First stop band for sound in a laminate of four layers

Longitudinal waves cross an infinite laminate of period 1, obeying −(p u′)′ = λ w u with λ = (2πν)². Its layers have thicknesses d = 0.3, 0.2, 0.4 and 0.1, moduli p = 5, 1, 50 and 5, and densities w = 3, 1.5, 1 and 12. Bound the frequencies ν₁ and ν₂ at the edges of the first gap.

Bounds are rounded outwards (lower ones down, upper ones up). Percentages come from the printed numbers, and those after “at least” are rounded down.

The edges are the two lowest antiperiodic eigenvalues λⱼ = 1/xⱼ, and by Hadamard's theorem the period's transfer matrix has (2 + tr T)/4 = Π(1 − λxⱼ). A layer with r = d/p, m = wd and φ² = λrm multiplies (u, pu′) by [[cos φ, r sin φ/φ], [−λm sin φ/φ, cos φ]]. The running product T is a power series with exact rational coefficients, shown here cut short and rounded:

through layer | r | m | T₁₁ | T₁₂ | T₂₁ | T₂₂
1 | 0.06 | 0.9 | 1 − 0.027λ + 0.0001215λ² | 0.06 − 0.00054λ | −0.9λ + 0.0081λ² | 1 − 0.027λ + 0.0001215λ²
2 | 0.2 | 0.3 | 1 − 0.237λ + 0.0045015λ² | 0.26 − 0.00974λ | −1.2λ + 0.0462λ² | 1 − 0.075λ + 0.0014235λ²
3 | 0.008 | 0.4 | 1 − 0.2482λ + 0.0052558λ² | 0.268 − 0.010760λ | −1.6λ + 0.14313λ² | 1 − 0.1806λ + 0.0054954λ²
4 | 0.02 | 1.2 | 1 − 0.2922λ + 0.011249λ² | 0.288 − 0.017668λ | −2.8λ + 0.46497λ² | 1 − 0.5142λ + 0.021885λ²

The full, unrounded product has
(2 + tr T)/4 ≈ 1 − 0.2016 λ + 0.00828356 λ² − 0.000131176 λ³ + 1.10884×10⁻⁶ λ⁴ − 5.83335×10⁻⁹ λ⁵ + …

The xⱼ are the Green's operator's eigenvalues, all positive, and Newton's identities give its traces sₙ = Σ xⱼⁿ:
s₁ = Σr Σm/4 = 0.288×2.8/4 = 0.2016
s₂ ≈ 0.2016 s₁ − 0.00828356 × 2 ≈ 0.0240754
s₃ ≈ 0.2016 s₂ − 0.00828356 s₁ + 0.000131176 × 3 ≈ 0.00357716
s₄ ≈ 0.2016 s₃ − 0.00828356 s₂ + 0.000131176 s₁ − 1.10884×10⁻⁶ × 4 ≈ 0.000543735
s₅ ≈ 0.2016 s₄ − 0.00828356 s₃ + 0.000131176 s₂ − 1.10884×10⁻⁶ s₁ + 5.83335×10⁻⁹ × 5 ≈ 8.29491×10⁻⁵

Since x₁ ≤ s₁, ν₁ ≥ 0.354 (Lyapunov, Krein). The ratio sₙ/sₙ₋₁ bounds x₁ from below, being a weighted mean of the xⱼ. Likewise the roots of (s₃ − xs₂)(s₅ − xs₄) = (s₄ − xs₃)² are Ritz values, and bound x₁ and x₂ from below. From these s₂ to s₅, x² − 0.17655x + 0.0036476 ≈ 0, so x₁ ≥ 0.15265 and x₂ ≥ 0.0238. Each leaves less of s₅ for the other: x₁⁵ + x₂⁵ ≤ s₅, with x₂ ≤ x₁, gives x₁ ≤ 0.15268 and x₂ ≤ 0.0363. The exact traces confirm all four. Without rounding, in terms of ν = 1/(2π√x), and ending at other traces, against a true gap of about 0.5713 (uncertified, from the roots of 2 + tr T):

last trace | ν₁ | ν₂ | share of the gap proved
1 | ≥ 0.354 | ≥ 0.501 | none
2 | [0.404, 0.461] | ≥ 0.505 | 7.70%
3 | [0.4069, 0.4129] | ≥ 0.616 | 35.6%
4 | [0.40728, 0.40776] | [0.731, 1.362] | 56.6%
5 | [0.407326, 0.407344] | [0.867, 1.030] | 80.5%
6 | [0.4073290, 0.4073297] | [0.943, 0.988] | 93.8%
7 | [0.4073291, 0.4073292] | [0.970, 0.981] | 98.5%
8 | [0.4073291, 0.4073292] | [0.9768, 0.9790] | 99.7%
9 | [0.4073291, 0.4073292] | [0.97823, 0.97868] | 99.9%

Nine traces take 21 ms and forbid 0.4073292 < ν < 0.97823, a band 82% as wide as its central frequency. By their upper bounds, the two edges supply at least 75% and 13% of s₁, and 99% and 0.51% of s₃. The travel time is Σ√(rm) ≈ 0.232 + 0.245 + 0.0566 + 0.155, so Bragg's condition gives ν ≈ 0.726, inside the gap.